Sums of squares for a spin-½ chain with XZX, XZ and X terms

Each site n ∈ ℤ has a spin ½, with Pauli matrices Xₙ, Yₙ, Zₙ, and

H = Σₙ [XₙZₙ₊₁Xₙ₊₂ + 1.5 XₙZₙ₊₁ + 0.5 Xₙ].

Bound the ground-state energy per site, e, by writing H as a constant plus squares.

Bounds are rounded outwards (lower ones down, upper ones up), but values after ≈ are rounded to the nearest. Gaps come from the printed numbers.

Term by term, e ≥ −3. Anticommuting terms do better, with a term shared among its translates where that helps: (X₁Z₂X₃ + 0.5X₂)² = 1.25 and (0.75X₁Z₂ + 0.75X₂Z₃)² = 1.125, so e ≥ −√1.25 − √1.125 ≥ −2.179.

A square A†A has a nonnegative mean, and a Pauli string's lies in [−1, 1]. Write ≃ for equality once summed over translates.
A = 3 + 7X₄ − 2X₁Z₂ + 10X₂Z₃ − 7iX₁Y₂Z₃ + 2X₂Z₃X₄ has A†A = 215 + 82X₄ + 128X₁Z₂ + 116X₂Z₃ + 152X₂Z₃X₄ ≃ 215 + 82X₁ + 244X₁Z₂ + 152X₁Z₂X₃.
The summand of H is then ≃ (3/488) A†A − 645/488 − (1/244) X₁ + (4/61) X₁Z₂X₃, so e ≥ −645/488 − 1/244 − 4/61 = −679/488 ≈ −1.3914.

Matrix-product states of bond dimension χ give e ≤ −1.3537 (χ = 2), −1.35506 (χ = 4) and −1.35507 (χ = 8 to 32). The best product state found has −1.03135, which puts the correlation energy at about 0.32372. Gaps to −1.35507 below are fractions of that.

A semidefinite program finds the best squares built from all strings, of limited length, in a window of sites, with leftover terms of H bounded by their size:

most factors | most sites spanned | window | strings | e ≥ | gap | time
1 | 1 | 4 | 13 | −2.563 | 373% | 0.02 s
1 | 1 | 12 | 37 | −2.562 | 373% | 0.04 s
2 | 2 | 4 | 40 | −1.406 | 16% | 0.05 s
2 | 2 | 10 | 112 | −1.405 | 15% | 0.5 s
2 | 3 | 6 | 100 | −1.3563 | 0.38% | 0.3 s
3 | 3 | 4 | 112 | −1.3581 | 0.94% | 0.2 s
3 | 3 | 6 | 208 | −1.35524 | 0.053% | 4 s
2 | 3 | 10 | 184 | −1.35606 | 0.31% | 3 s

So −1.35524 ≤ e ≤ −1.35507. The lower bound comes from the row (3, 3, 6), by a separate certificate that is not printed. The row (2, 3, 6) falls from −1.3563 to −1.379 when the squares may not use Xₙ anywhere, −1.377 without XₙYₙ₊₁, −1.375 without Zₙ, −1.374 without ZₙXₙ₊₁, −1.367 without XₙXₙ₊₂, −1.3577 without XₙZₙ₊₂, −1.3569 without YₙXₙ₊₂ and −1.3569 without ZₙZₙ₊₁. Other strings, which it uses no more than these, were not tested.

uncertified mean | best row's optimum | trial state
XₙZₙ₊₁Xₙ₊₂ | −0.794 | −0.796
XₙZₙ₊₁ | −0.526 | −0.525
Xₙ | 0.457 | 0.457